Effective mass along ∇x from the ground state's density, in a body-centred tetragonal lattice with space group I4/mmm

In the infinite continuum, H = −∇² + (∇²√ρ)/√ρ has ground state √ρ, where

ρ = 1 + 0.5 C₁ + 0.35 C₂
C₁ = cos x cos z + cos y cos z
C₂ = cos 2x + cos 2y

The coordinates are the phases of the reciprocal basis vectors, in which ∇² = ∂x² + ∂y² + 1.5∂z². For small k along ∇x the lowest band is φ|k|². Bound φ = m/m*, which is also a mean-field condensate's superfluid fraction at this density.

Bounds are rounded outwards (lower ones down, upper ones up). Percentages come from the printed numbers.

For periodic u, the state √ρ exp(iκ(x + u)) has energy κ²J, where J = ⟨ρ|∇(x + u)|²⟩ is a mean over the cell. The best u is exact to order κ², so φ = min J. Subdivision and a term-by-term estimate prove 0.12 ≤ ρ ≤ 2.7, so φ ≥ 0.12. By Cauchy–Schwarz, any conserved current also gives a lower bound. A uniform one gives φ ≥ 1/⟨1/ρ⟩ ≥ 0.72, and straight streamlines (Leggett) the mean of each line's harmonic mean, φ ≥ 0.88. At fixed x, ρ averages to 1 + 0.35 cos 2x, so the best u(x) gives the harmonic mean of that, φ ≤ 0.937.

Any u has a residual r = ∇·ρ∇(x + u), and correcting it would lower J by exactly ⟨r (−∇·ρ∇)⁻¹ r⟩. Replacing ρ there by its extremes puts the minimum between J − R/0.12 and J − R/2.7, where R = ⟨r (−∇²)⁻¹ r⟩. These ten waves are needed, with −∇²f = tf:

wave | t | mean square
f₁ = sin x cos z | 2.5 | 1/4
f₂ = sin 2x | 4 | 1/2
f₃ = sin x cos y | 2 | 1/4
f₄ = sin 2x cos y cos z | 6.5 | 1/8
f₅ = sin x cos 2y cos z | 6.5 | 1/8
f₆ = sin 2x cos 2y | 8 | 1/4
f₇ = sin x cos y cos 2z | 8 | 1/8
f₈ = sin 2x cos 2z | 10 | 1/4
f₉ = sin 3x cos z | 10.5 | 1/4
f₁₀ = sin 4x | 16 | 1/2

∇x·∇C₁ = −f₁ and ∇x·∇C₂ = −2 f₂. So u = 0 has r = −0.5 f₁ − 0.7 f₂ and R = 0.5²×(1/4)/2.5 + 0.7²×(1/2)/4 ≈ 0.08625, giving 0.281 ≤ φ ≤ 0.969, which gains nothing from below. Next vary u in f₁ and f₂.

−∇·(C₁∇f₁) = (1/2) f₂ + (1/2) f₃ + 2 f₇ + (5/4) f₈
−∇·(C₂∇f₁) = −(1/4) f₁ + (5/2) f₅ + (9/4) f₉
−∇·(C₁∇f₂) = f₁ + 4 f₄ + 3 f₉
−∇·(C₂∇f₂) = 4 f₆ + 4 f₁₀

With coefficients c₁ and c₂, J = 1 + 0.25 c₁ + 0.7 c₂ + 0.603125 c₁² + 0.25 c₁c₂ + 2 c₂². Near its minimum, u = −0.17 f₁ − 0.16 f₂ has J ≈ 0.9209 and
r = −0.009875 f₁ − 0.0175 f₂ + 0.0425 f₃ + 0.32 f₄ + 0.14875 f₅ + 0.224 f₆ + 0.17 f₇ + 0.10625 f₈ + 0.373875 f₉ + 0.224 f₁₀.
Then R ≈ 0.00987 (its largest parts being 34% from f₉, 20% from f₄ and 16% from f₁₀), so 0.838 ≤ φ ≤ 0.918. The best u has the symmetry of ∇x·∇ρ, and all such waves up to a cutoff give:

symmetrized waves in u | J ≤ | φ ≥ | φ ≤ | width/(1 − φ) | time
3 with t ≤ 4 | 0.921 | 0.838 | 0.918 | 88% | 5 ms
7 with t ≤ 8 | 0.918 | 0.864 | 0.915 | 56% | 1 ms
18 with t ≤ 16 | 0.9105 | 0.9026 | 0.9101 | 8.3% | 1 ms
43 with t ≤ 30.5 | 0.9094 | 0.9078 | 0.9094 | 1.8% | 12 ms
97 with t ≤ 54.5 | 0.90915 | 0.90894 | 0.90914 | 0.22% | 6 ms
215 with t ≤ 96 | 0.909111 | 0.909091 | 0.909110 | 0.021% | 23 ms
482 with t ≤ 162.5 | 0.90910609 | 0.90910521 | 0.90910605 | 0.00092% | 65 ms

So 1.0999816 ≤ m*/m ≤ 1.0999827. Second order in ρ − 1 gives 1 − 0.08625, which is provably too high, by about 5.1% of 1 − φ. Along ∇z, φ lies in [0.9163, 0.9164], so that direction is lighter.

Changing the modulation gives:

ρ | second order | certified φ
1 + 0.25 C₁ + 0.175 C₂ | 0.9784 | [0.9787, 0.9788]
1 − 0.25 C₁ − 0.175 C₂ | 0.9784 | [0.9762, 0.9763]
1 + 0.35 C₂ | 0.9388 | [0.9341, 0.9342]